Temple's inequality by Wick ordering in two dimensions

(a) A particle in two dimensions has H = −∇² + V with V = x⁴/10 + y⁴/4 − xy²/10 + x² + y² (ħ²/2m = 1). E₀ is its lowest energy. Enclose E₀ from the mean and variance of H in a Gaussian.
(b) As in (a), with V = x⁴/5 + y⁴/4 − xy²/10 + x² + y².
(c) As in (a), with V = x⁴/2 + y⁴/4 − xy²/10 + x² + y².

Bounds are rounded outwards (lower ones down, upper ones up), and energy variances are rounded up. Gaps and percentages come from the rounded numbers as printed.

(a) The ground state is unchanged by every reversal of coordinates that keeps V; let E₁ be the next such level. With V₀ = x² + y²,
  V − V₀ = (1/10)(x² − 5/4)² + (1/4)(y² − x/5)² + 6x²/25 − 5/32
V₀'s first such excited state is the one that grows as x times its Gaussian, at 1 + 1 + 2 = 4, so E₁ ≥ 4 − 5/32 > 19/5 = ρ. If E₁ ≥ ρ, then (H − E₀)(H − ρ) ≥ 0, so a state of mean energy η < ρ and variance σ² gives Temple's bounds η − σ²/(ρ − η) ≤ E₀ ≤ η.

If a Gaussian φ² gives x the variance α, the Wick powers :x²: = x² − α, :x³: = x³ − 3αx and :x⁴: = x⁴ − 6αx² + 3α² are orthogonal, with ⟨(:xⁿ:)²⟩ = n!αⁿ. Mixed powers are their products. In them, the constant term of Hφ/φ is η and the rest gives σ².

Take φ = e^(−x²/2 − 3y²/4), with variances (1/2, 1/3). Then
  Hφ/φ = x⁴/10 + y⁴/4 − xy²/10 − 5y²/4 + 5/2
    = (1/10):x⁴: + (1/4):y⁴: − (1/10):xy²: + (3/10):x²: − (3/4):y²: − (1/30):x: + 269/120
  σ² = (1/10)²(3/2) + (1/4)²(8/27) + (1/10)²(1/9) + (3/10)²(1/2) + (3/4)²(2/9) + (1/30)²(1/2) ≤ 0.206
with 61% of that from :y²:. So η = 269/120 and E₀ ≥ 269/120 − 0.206/(19/5 − 269/120) > 2.109.

Take φ = e^(−9x²/16 − 5y²/8), with variances (4/9, 2/5). Then
  Hφ/φ = x⁴/10 + y⁴/4 − xy²/10 − 17x²/64 − 9y²/16 + 19/8
    = (1/10):x⁴: + (1/4):y⁴: − (1/10):xy²: + (1/960):x²: + (3/80):y²: − (1/25):x: + 23881/10800
  σ² = (1/10)²(2048/2187) + (1/4)²(384/625) + (1/10)²(32/225) + (1/960)²(32/81) + (3/80)²(8/25) + (1/25)²(4/9) ≤ 0.0504
with 76% of that from :y⁴:. So η = 23881/10800 and E₀ ≥ 23881/10800 − 0.0504/(19/5 − 23881/10800) > 2.179.

So 2.179 ≤ E₀ ≤ 2.212, a gap of 1.5% of the zero-point energy. Numerically (uncertified) E₀ ≈ 2.2067. On the same scale the lower bounds 2.109 and 2.179 miss it by 4.4% and 1.3%, and the upper bounds 2.242 and 2.212 by 1.6% and 0.24%.

(b) With V₀ = 25x²/16 + y²,
  V − V₀ = (1/5)(x² − y²/8 − 45/32)² + (79/320)(y² − 109/316)² + (1/20)(xy − y)² + y²/20 − 10741/25280
V₀'s first such excited state is the one that grows as x times its Gaussian, at 5/4 + 1 + 5/2 = 19/4, so E₁ ≥ 19/4 − 10741/25280 > 43/10 = ρ.

Take φ = e^(−3x²/4 − 3y²/4), with variances (1/3, 1/3). Then
  Hφ/φ = x⁴/5 + y⁴/4 − xy²/10 − 5x²/4 − 5y²/4 + 3
    = (1/5):x⁴: + (1/4):y⁴: − (1/10):xy²: − (17/20):x²: − (3/4):y²: − (1/30):x: + 139/60
  σ² = (1/5)²(8/27) + (1/4)²(8/27) + (1/10)²(2/27) + (17/20)²(2/9) + (3/4)²(2/9) + (1/30)²(1/3) ≤ 0.318
with 50% of that from :x²:. So η = 139/60 and E₀ ≥ 139/60 − 0.318/(43/10 − 139/60) = 76981/35700 > 2.156.

Take φ = e^(−5x²/8 − 5y²/8), with variances (2/5, 2/5). Then
  Hφ/φ = x⁴/5 + y⁴/4 − xy²/10 − 9x²/16 − 9y²/16 + 5/2
    = (1/5):x⁴: + (1/4):y⁴: − (1/10):xy²: − (33/400):x²: + (3/80):y²: − (1/25):x: + 1133/500
  σ² = (1/5)²(384/625) + (1/4)²(384/625) + (1/10)²(16/125) + (33/400)²(8/25) + (3/80)²(8/25) + (1/25)²(2/5) ≤ 0.0676
with 57% of that from :y⁴:. So η = 1133/500 and E₀ ≥ 1133/500 − 0.0676/(43/10 − 1133/500) > 2.232.

So 2.232 ≤ E₀ ≤ 2.266, a gap of 1.5% of the zero-point energy. Numerically (uncertified) E₀ ≈ 2.2598. On the same scale the lower bounds 2.156 and 2.232 miss it by 4.6% and 1.2%, and the upper bounds 2.317 and 2.266 by 2.5% and 0.27%.

(c) With V₀ = 16x²/9 + y²,
  V − V₀ = (1/2)(x² − 44/45)² + (1/4)(y² − x/5)² + 19x²/100 − 968/2025
V₀'s first such excited state is the one that grows as x times its Gaussian, at 4/3 + 1 + 8/3 = 5, so E₁ ≥ 5 − 968/2025 > 9/2 = ρ.

Take φ = e^(−3x²/4 − 3y²/4), with variances (1/3, 1/3). Then
  Hφ/φ = x⁴/2 + y⁴/4 − xy²/10 − 5x²/4 − 5y²/4 + 3
    = (1/2):x⁴: + (1/4):y⁴: − (1/10):xy²: − (1/4):x²: − (3/4):y²: − (1/30):x: + 29/12
  σ² = (1/2)²(8/27) + (1/4)²(8/27) + (1/10)²(2/27) + (1/4)²(2/9) + (3/4)²(2/9) + (1/30)²(1/3) ≤ 0.233
with 54% of that from :y²:. So η = 29/12 and E₀ ≥ 29/12 − 0.233/(9/2 − 29/12) = 86431/37500 > 2.304.

Take φ = e^(−3x²/4 − 5y²/8), with variances (1/3, 2/5). Then
  Hφ/φ = x⁴/2 + y⁴/4 − xy²/10 − 5x²/4 − 9y²/16 + 11/4
    = (1/2):x⁴: + (1/4):y⁴: − (1/10):xy²: − (1/4):x²: + (3/80):y²: − (1/25):x: + 479/200
  σ² = (1/2)²(8/27) + (1/4)²(384/625) + (1/10)²(8/75) + (1/4)²(2/9) + (3/80)²(8/25) + (1/25)²(1/3) ≤ 0.129
with 57% of that from :x⁴:. So η = 479/200 and E₀ ≥ 479/200 − 0.129/(9/2 − 479/200) > 2.333.

So 2.333 ≤ E₀ ≤ 2.395, a gap of 2.6% of the zero-point energy. Numerically (uncertified) E₀ ≈ 2.3834. On the same scale the lower bounds 2.304 and 2.333 miss it by 3.3% and 2.1%, and the upper bounds 2.417 and 2.395 by 1.4% and 0.49%.